Contact forces on a line: energy bounds for AAB, AAAB, AAAAB and AAAAAB with masses 2 : 1

Particles on a continuous line, at zero total momentum, have H = Σpᵢ²/2mᵢ − Σgᵢⱼ δ(xᵢ − xⱼ), with ħ = 1, masses m_A = 2 and m_B = 1, and couplings g_AA = 1 and g_AB = 2. Like particles are bosons. Bound the bottom E of the spectrum of AAB, AAAB, AAAAB and AAAAAB, and test its stability.

Bounds given as decimals are rounded outwards (lower ones down, upper ones up), and decimal values of ε down. Percentages come from the printed numbers.

Pairs. If the kinetic energy is shared out as Σaᵢⱼpᵢⱼ², with pᵢⱼ conjugate to xᵢ − xⱼ, each attractive pair contributes at least −g²/4a. With μ the reduced mass, the naive a = 1/[2μ(N − 1)], for N particles, drops the pairs' overall motion, and Hall and Post's a = (mᵢ + mⱼ)/(2μΣm) does not. Their optimized version also mixes spectators' momenta into each pᵢⱼ (particles are numbered alphabetically). Percentages are gaps to the best upper bound, relative to its size.
For AAB, the attractive pairs AA and AB get a = (1/4, 3/8) and E ≥ −1 + 2 × (−8/3) = −19/3 (52%), or a = (2/5, 9/20) and E ≥ −5/8 + 2 × (−20/9) = −365/72 (21%). With p₁₂ = (p₁ − p₂)/2 and p₁₃ = (p₁ − p₃)/2 + (1/36)p₂, the shares can be a = (0.26115, 0.53553), rounded down, and E ≥ −4.692 (12%).
For AAAB, the attractive pairs AA and AB get a = (1/6, 1/4) and E ≥ 3 × (−3/2) + 3 × (−4) = −33/2 (83%), or a = (2/7, 9/28) and E ≥ 3 × (−7/8) + 3 × (−28/9) = −287/24 (33%). With p₁₂ = (p₁ − p₂)/2 and p₁₄ = (p₁ − p₄)/2 + (1/44)(p₂ + p₃), the shares can be a = (0.20629, 0.41827), rounded down, and E ≥ −10.809 (20%).
For AAAAB, the attractive pairs AA and AB get a = (1/8, 3/16) and E ≥ 6 × (−2) + 4 × (−16/3) = −100/3 (104%), or a = (2/9, 1/4) and E ≥ 6 × (−9/8) + 4 × (−4) = −91/4 (39%). With p₁₂ = (p₁ − p₂)/2 and p₁₅ = (p₁ − p₅)/2, the shares can be a = (0.1600, 0.3600), rounded down, and E ≥ −20.49 (25%).
For AAAAAB, the attractive pairs AA and AB get a = (1/10, 3/20) and E ≥ 10 × (−5/2) + 5 × (−20/3) = −175/3 (119%), or a = (2/11, 9/44) and E ≥ 10 × (−11/8) + 5 × (−44/9) = −1375/36 (43%). With p₁₂ = (p₁ − p₂)/2 and p₁₆ = (p₁ − p₆)/2, the shares can be a = (0.13888, 0.30555), rounded down, and E ≥ −34.37 (29%).

Orderings. Cut space into the orderings of the particles, and split each contact's g into shares y and y′ for the two orderings that meet there. In one ordering, give the particles numbers u that step up by y from left to right. Completing the squares |∂ᵢΨ + 2mᵢuᵢΨ|², with Σmu shifted to 0, absorbs those shares and leaves the energy ε = −2[Σmu² − (Σmu)²/Σm], so E ≥ min ε. One choice is y = g/2. Another is Barta's, 2mᵢuᵢ = −∂ᵢ ln ψ for ψ = exp(−Σκᵢⱼ|xᵢ − xⱼ|) with κ = μg, and then ε is ψ's local energy. Mirror images are counted together.
For AAB, κ = 1 (AA) and 4/3 (AB).
ordering | ε for y = g/2 | 2mu from ψ | its ε
AAB | −3 | −7/3, −1/3, 8/3 | −89/18
ABA | −8 | −7/3, 0, 7/3 | −49/18
Halving is limited by ABA, where u = (0, 1, 2) and E ≥ −2[9 − 5²/5] = −8 (92%). Barta's choice is limited by AAB, and gives E ≥ −89/18 (18%).
For AAAB, κ = 1 (AA) and 4/3 (AB).
ordering | ε for y = g/2 | 2mu from ψ | its ε
AAAB | −41/7 | −10/3, −4/3, 2/3, 4 | −34/3
AABA | −101/7 | −10/3, −4/3, 4/3, 10/3 | −62/9
Halving is limited by AABA, where u = (0, 1/2, 3/2, 5/2) and E ≥ −2[61/4 − (15/2)²/7] = −101/7 (60%). Barta's choice is limited by AAAB, and gives E ≥ −34/3 (26%).
For AAAAB, κ = 1 (AA) and 4/3 (AB).
ordering | ε for y = g/2 | 2mu from ψ | its ε
AAAAB | −94/9 | −13/3, −7/3, −1/3, 5/3, 16/3 | −21
AAABA | −199/9 | −13/3, −7/3, −1/3, 8/3, 13/3 | −43/3
AABAA | −26 | −13/3, −7/3, 0, 7/3, 13/3 | −109/9
Halving is limited by AABAA, where u = (0, 1/2, 3/2, 5/2, 3) and E ≥ −2[133/4 − (27/2)²/9] = −26 (59%). Barta's choice is limited by AAAAB, and gives E ≥ −21 (28%).
For AAAAAB, κ = 1 (AA) and 4/3 (AB).
ordering | ε for y = g/2 | 2mu from ψ | its ε
AAAAAB | −190/11 | −16/3, −10/3, −4/3, 2/3, 8/3, 20/3 | −310/9
AAAABA | −350/11 | −16/3, −10/3, −4/3, 2/3, 4, 16/3 | −230/9
AAABAA | −430/11 | −16/3, −10/3, −4/3, 4/3, 10/3, 16/3 | −190/9
Halving is limited by AAABAA, where u = (0, 1/2, 1, 2, 3, 7/2) and E ≥ −2[49 − 18²/11] = −430/11 (46%). Barta's choice is limited by AAAAAB, and gives E ≥ −310/9 (29%).

Best shares. Maximizing min ε, with y + y′ ≥ g at each contact, is a convex problem, whose solution is rounded here. The last column compares its multipliers with the orderings' probabilities in the best one-term trial state, each rounded so that they add up to 1. For AAB:
ordering | y | ε | probability
AAB | 0.5, 1.274 | −4.217 | 0.704 / 0.667
ABA | 0.726, 0.726 | −4.217 | 0.296 / 0.333
So E ≥ −4.217 (0.96%, 0.05 s).
For AAAB:
ordering | y | ε | probability
AAAB | 0.5, 0.5, 1.54 | −9.135 | 0.545 / 0.500
AABA | 0.5, 1, 0.46 | −9.091 | 0.455 / 0.500
So E ≥ −9.135, and with six decimals in y, E ≥ −9.115 (1.1%, 0.01 s).
For AAAAB:
ordering | y | ε | probability
AAAAB | 0.5, 0.5, 0.5, 1.8 | −16.56 | 0.443 / 0.395
AAABA | 0.5, 0.5, 1.27, 0.2 | −16.55 | 0.376 / 0.403
AABAA | 0.5, 0.73, 0.73, 0.5 | −16.37 | 0.181 / 0.202
So E ≥ −16.56, and with six decimals in y, E ≥ −16.52 (1.0%, 0.02 s).
For AAAAAB:
ordering | y | ε | probability
AAAAAB | 0.5, 0.5, 0.5, 0.5, 2.05 | −26.92 | 0.373 / 0.328
AAAABA | 0.5, 0.5, 0.5, 1.53, −0.05 | −27.03 | 0.321 / 0.334
AAABAA | 0.5, 0.5, 1, 0.47, 0.5 | −26.84 | 0.306 / 0.338
So E ≥ −27.03, and with six decimals in y, E ≥ −26.93 (0.90%, 0.02 s).

Upper bounds. The state exp(−Σ c × gap between neighbours) is continuous if each rate c depends only on the two groups that the gap separates, and an ordering then has weight Π1/c, as does its mirror image.
For AAB, ψ has c = 7/3 (A|AB) and 8/3 (B|AA), and the weighted mean of its ε gives E ≤ −91/22. Rates (2.5, 2.5) give −4.166, and a sum of six such terms gives −4.177 (0.2 s).
For AAAB, ψ has c = 10/3 (A|AAB), 4 (B|AAA) and 14/3 (AA|AB), and the weighted mean of its ε gives E ≤ −98/11. Rates (3.6, 3.6, 4.8) give −9.000, and a sum of six such terms gives −9.015 (0.5 s).
For AAAAB, ψ has c = 13/3 (A|AAAB), 16/3 (B|AAAA), 20/3 (AA|AAB) and 7 (AB|AAA), and the weighted mean of its ε gives E ≤ −533/33. Rates (4.6, 4.7, 7, 7) give −16.33, and a sum of six such terms gives −16.35 (0.7 s).
For AAAAAB, ψ has c = 16/3 (A|AAAAB), 20/3 (B|AAAAA), 26/3 (AA|AAAB), 28/3 (AB|AAAA) and 10 (AAA|AAB), and the weighted mean of its ε gives E ≤ −290/11. Rates (5.7, 5.8, 9.1, 9.2, 10) give −26.62, and a sum of six such terms gives −26.69 (1.9 s).

Result. The same method bounds the fragments, whose energies are the break-up thresholds. For AAB, −4.217 ≤ E ≤ −4.177. The thresholds obey E(AB) ≥ −4/3 and E(AA) ≥ −1/2, so AAB is stable by at least 2.8. For AAAB, −9.115 ≤ E ≤ −9.015. The thresholds obey E(AAB) ≥ −4.217, E(AAA) ≥ −2.000 and E(AB) + E(AA) ≥ −1.834, so AAAB is stable by at least 4.7. For AAAAB, −16.52 ≤ E ≤ −16.35. The thresholds obey E(AAAB) ≥ −9.12, E(AAAA) ≥ −5.00, E(AAB) + E(AA) ≥ −4.72 and E(AAA) + E(AB) ≥ −3.34, so AAAAB is stable by at least 7.2. For AAAAAB, −26.93 ≤ E ≤ −26.69. The thresholds obey E(AAAAB) ≥ −16.52, E(AAAAA) ≥ −10.00, E(AAAB) + E(AA) ≥ −9.62 and E(AAAA) + E(AB) ≥ −6.34, and the rest are no lower than the last, so AAAAAB is stable by at least 10.